Bounds on Li₂H₂⁶⁺ (R × 2R rectangle, R = 1.25 bohr) carried over from other molecules

Two electrons move in the continuum around fixed nuclei: Li(1), H(1), H(2) and Li(2) go round a rectangle, whose side Li(1)–H(1) is R and whose side H(1)–H(2) is 2R, where R = 1.25. In atomic units Ĥ = h₁ + h₂ + 1/r₁₂, with h = −∇²/2 − 3/r_Li(1) − 1/r_H(1) − 1/r_H(2) − 3/r_Li(2). Energies omit the nuclear repulsion, 2·3/1.25 + 1/2.5 + 9/2.5 + 2·3/2.795 ≈ 10.947. The point group is C2v, with Li(1) at (0, −1.25, −0.31), H(1) at (0, −1.25, 0.94), H(2) at (0, 1.25, 0.94) and Li(2) at (0, 1.25, −0.31). How well do certified results for other charges and sizes bound the energy E of its lowest singlet and triplet, with no new integral?

Bounds are rounded outwards (lower ones down, upper ones up), with L/κ and its weighted sum rounded down. Percentages come from the printed numbers.

Let another molecule have the certified lower bound L, and fit on some of these centres when enlarged κ times. Scaling gives κT − ΣZ/r + 1/r₁₂ ≥ L/κ with its charges Z, where T is the kinetic energy. Averaging over equivalent placings shares those charges out. From a library of solved molecules of comparable charge and size, a linear program picks some, with weights w that use no more repulsion than Ĥ has (Σw ≤ 1), and leave a share t = 1 − Σwκ ≥ 0 of T. If charges totalling z are missing once w is rounded down, they and tT are bounded like a hydrogenic atom, which costs z²/t for singlets and 5z²/(8t) for triplets. Then E is at least Σ wL/κ less that cost. Each row names a molecule, its charges and the centres that it is put on, and κ is the first two centres' distance here over that in the molecule (rounded up if irrational). The linear program is run with molecules of up to two, three and then four centres, and a run is left out if it closes under a tenth of the remaining gap to the direct upper bound below.

singlets of diatomics | L | κ | Z at Li(1) | Z at H(1) | L/κ | w
Be₂⁶⁺ (4, 4) on Li(1), Li(2) | −18.805 | 2.5/2.5 = 1 | 4 | 0 | −18.805 | 0.75
Be₂⁶⁺ (4, 4) on H(1), H(2) | −18.805 | 2.5/2.5 = 1 | 0 | 4 | −18.805 | 0.25
weighted sum |  | 1 | 3 | 1 | −18.8050 | 1

No charge is missing, so E ≥ −18.8050.

singlets of up to four centres | L | κ | Z at Li(1) | Z at H(1) | L/κ | w
Be₂⁶⁺ (4, 4) on Li(1), Li(2) | −18.805 | 2.5/2.5 = 1 | 4 | 0 | −18.805 | 0.5
He₄⁶⁺ (2, 2, 2, 2) on Li(1), H(1), H(2), Li(2) | −10.688 | 1.25/1.25 = 1 | 2 | 2 | −10.688 | 0.5
weighted sum |  | 1 | 3 | 1 | −14.7465 | 1

No charge is missing, so E ≥ −14.7465. From above, the library's best singlet trial function for this shape, that of He₂H₂⁴⁺ (2, 1, 1, 2) on Li(1), H(1), H(2), Li(2), with κ = 5/6, has T ≤ 3.837, 1/r₁₂ ≤ 0.351 and Σ1/r ≥ 2.270 at Li(1)/Li(2) and 1.058 at H(1)/H(2), so E ≤ 3.837/(5/6)² + (0.351 − 6·2.270 − 2·1.058)/(5/6) ≤ −12.936.

triplets of diatomics | L | κ | Z at Li(1) | Z at H(1) | L/κ | w
Be₂⁶⁺ (4, 4) on Li(1), Li(2) | −18.805 | 2.5/2.5 = 1 | 4 | 0 | −18.805 | 0.75
Be₂⁶⁺ (4, 4) on H(1), H(2) | −18.805 | 2.5/2.5 = 1 | 0 | 4 | −18.805 | 0.25
weighted sum |  | 1 | 3 | 1 | −18.8050 | 1

No charge is missing, so E ≥ −18.8050.

triplets of up to four centres | L | κ | Z at Li(1) | Z at H(1) | L/κ | w
Be₂⁶⁺ (4, 4) on Li(1), Li(2) | −18.805 | 2.5/2.5 = 1 | 4 | 0 | −18.805 | 0.5
He₄⁶⁺ (2, 2, 2, 2) on Li(1), H(1), H(2), Li(2) | −10.651 | 1.25/1.25 = 1 | 2 | 2 | −10.651 | 0.5
weighted sum |  | 1 | 3 | 1 | −14.7280 | 1

No charge is missing, so E ≥ −14.7280. From above, the library's best triplet trial function for this shape, that of He₂H₂⁴⁺ (2, 1, 1, 2) on Li(1), H(1), H(2), Li(2), with κ = 5/6, has T ≤ 3.921, 1/r₁₂ ≤ 0.341 and Σ1/r ≥ 2.286 at Li(1)/Li(2) and 1.057 at H(1)/H(2), so E ≤ 3.921/(5/6)² + (0.341 − 6·2.286 − 2·1.057)/(5/6) ≤ −12.940.

Solving this system directly shows the losses. In brackets is each bound's distance from the direct upper bound, relative to the ionization energy (the ion's ground energy, from a separate trial function, less this level's upper bound: −6.909 + 13.356 = 6.447 for ¹A₁, −6.909 + 13.353 = 6.444 for ³B₂):

spin | direct enclosure | direct, without electron repulsion | carried lower bounds | carried upper bound
singlet | [−13.3562189, −13.3561979] | −13.820 (7.2%) | −18.8050 (85%), −14.7465 (22%) | −12.936 (6.5%)
triplet | [−13.3534899, −13.3534633] | −13.765 (6.4%) | −18.8050 (85%), −14.7280 (21%) | −12.940 (6.4%)